Rydberg blockade on a triangulated polyhedron with 12 vertices, at detuning Δ = 2

Among 12 atoms, the blockaded pairs are the path 1–2–…–12, 1–4, 1–5, 1–11, 2–4, 2–11, 2–12, 3–6, 3–12, 4–6, 5–8, 5–9, 5–11, 6–8, 6–12, 7–10, 7–12, 8–10, 9–11, 10–12. No such pair may be doubly excited. In units of half the Rabi frequency, H = −Σ σˣᵢ − Δk on the allowed configurations, where k counts excited atoms and Δ = 2. Bound the lowest energy E₀.

Bounds, including those on Hψ/ψ, ⟨k⟩ and the cliques' levels, are rounded outwards (lower ones down, upper ones up). Widths come from the printed bounds.

Keeping the blockade only inside the cliques {1,2,4}, {3,6,12}, {5,9,11}, {7,8,10} enlarges the space, which can only lower the energy. Each clique is then a superatom whose drive grows as √size, with lowest level −(2 + √(4 + 4×3))/2 = −3, so E₀ ≥ −4×3 = −12.

Off-diagonal elements are ≤ 0, so E₀ ≥ min Hψ/ψ for any ψ > 0 (Barta). The N(k) configurations with k excitations leave at most F(k) atoms free to be excited. Take ψ = 1ᵏ. Then Hψ/ψ (last column) is lowest for an excited set that leaves the most free:
k | N | such a set | its free atoms | F | −k − 2k − F ≥
0 | 1 | {} | {1…12} | 12 | −12
1 | 12 | {1} | {3,6…10,12} | 7 | −10
2 | 36 | {1,3} | {7,8,9,10} | 4 | −10
3 | 24 | {1,3,7} | {9} | 1 | −10
4 | 1 | {1,3,7,9} | {} | 0 | −12
So this ψ gives E₀ ≥ −12.00. From above, ψ = 1.1ᵏ weights the rows by N×1.21ᵏ ≈ 1, 14.5, 52.7, 42.5, 2.14. The unrounded weights give ⟨k⟩ ≥ 2.2682, so E₀ ≤ −(2 + 2/1.1)⟨k⟩ ≤ −8.66.

Now let ψ be any function of k. Barta gives E₀ ≥ −10.39 if every ratio r(k) = ψ(k+1)/ψ(k) has F(k)r(k) ≤ 10.39 − 2k − k/r(k−1). Rounding each down:
  r(0) = 10.39/12 → 0.865
  r(1) = (10.39 − 2 − 1/0.865)/7 → 1.033
  r(2) = (10.39 − 4 − 2/1.033)/4 → 1.113
  r(3) = (10.39 − 6 − 3/1.113)/1 → 1.694
and finally 10.39 − 8 − 4/1.694 ≈ 0.029 ≥ 0. This is a tridiagonal eigenproblem with squared off-diagonals (k+1)F(k) = 12, 14, 12, 4. Rayleigh's upper bound replaces F(k) by its mean (k+1)N(k+1)/N(k), giving 12, 2²×36/12 ≈ 12.0, 3²×24/36 ≈ 6.00, 4²×1/24 ≈ 0.667.

Or each excited atom brings its own factor:
atoms | neighbours | factor | true occupation ≈
1, 3, 7, 9 | 1: {2,4,5,11} | 1.46 | 0.80
2, 4, 8, 10 | 2: {1,3,4,11,12} | 0.72 | 0.01
5, 6, 11, 12 | 5: {1,4,6,8,9,11} | 0.51 | 0.01
Of the 74 configurations, none is worse than the first of these three:
  none excited, all free: −4×1.46 − 4×0.72 − 4×0.51 ≥ −10.760
  {1,3,7,9} excited, none free: −8 − 4/1.46 ≥ −10.740
  {2,5,10} excited, none free: −6 − 2/0.72 − 1/0.51 ≥ −10.739
So E₀ ≥ −10.760, against −12.00 with one factor.

Barta's and Rayleigh's bounds, each optimized separately, with parameters counted after symmetry and widths relative to the 1.7415 that driving provably gains below −8:
  ψ(k), from the two tridiagonal eigenvalues (4 parameters): [−10.3809, −8.9107], 84%
  a factor per excited atom (3 parameters): [−10.7444, −9.7302], 58%
  × a function of k (6 parameters): [−9.9736, −9.7364], 14%
  × a factor per free atom (9 parameters): [−9.7889, −9.7406], 2.8%
  × second-neighbour pair factors (14 parameters): [−9.7429, −9.7415], 0.080%
  eigenvector (all 74 configurations): [−9.7416, −9.7415]

Eigenvectors also give E₀ ≥ −8.9483 at Δ = 1.75 and −10.5763 at 2.25. By concavity in Δ, the ground state's ⟨k⟩ lies between 4(9.7415 − 8.9483) = 3.1728 and 4(10.5763 − 9.7415) = 3.3392. So a measurement finds the one maximum independent set with probability ≥ ⟨k⟩ − 3 ≥ 0.1728 (numerically 0.46).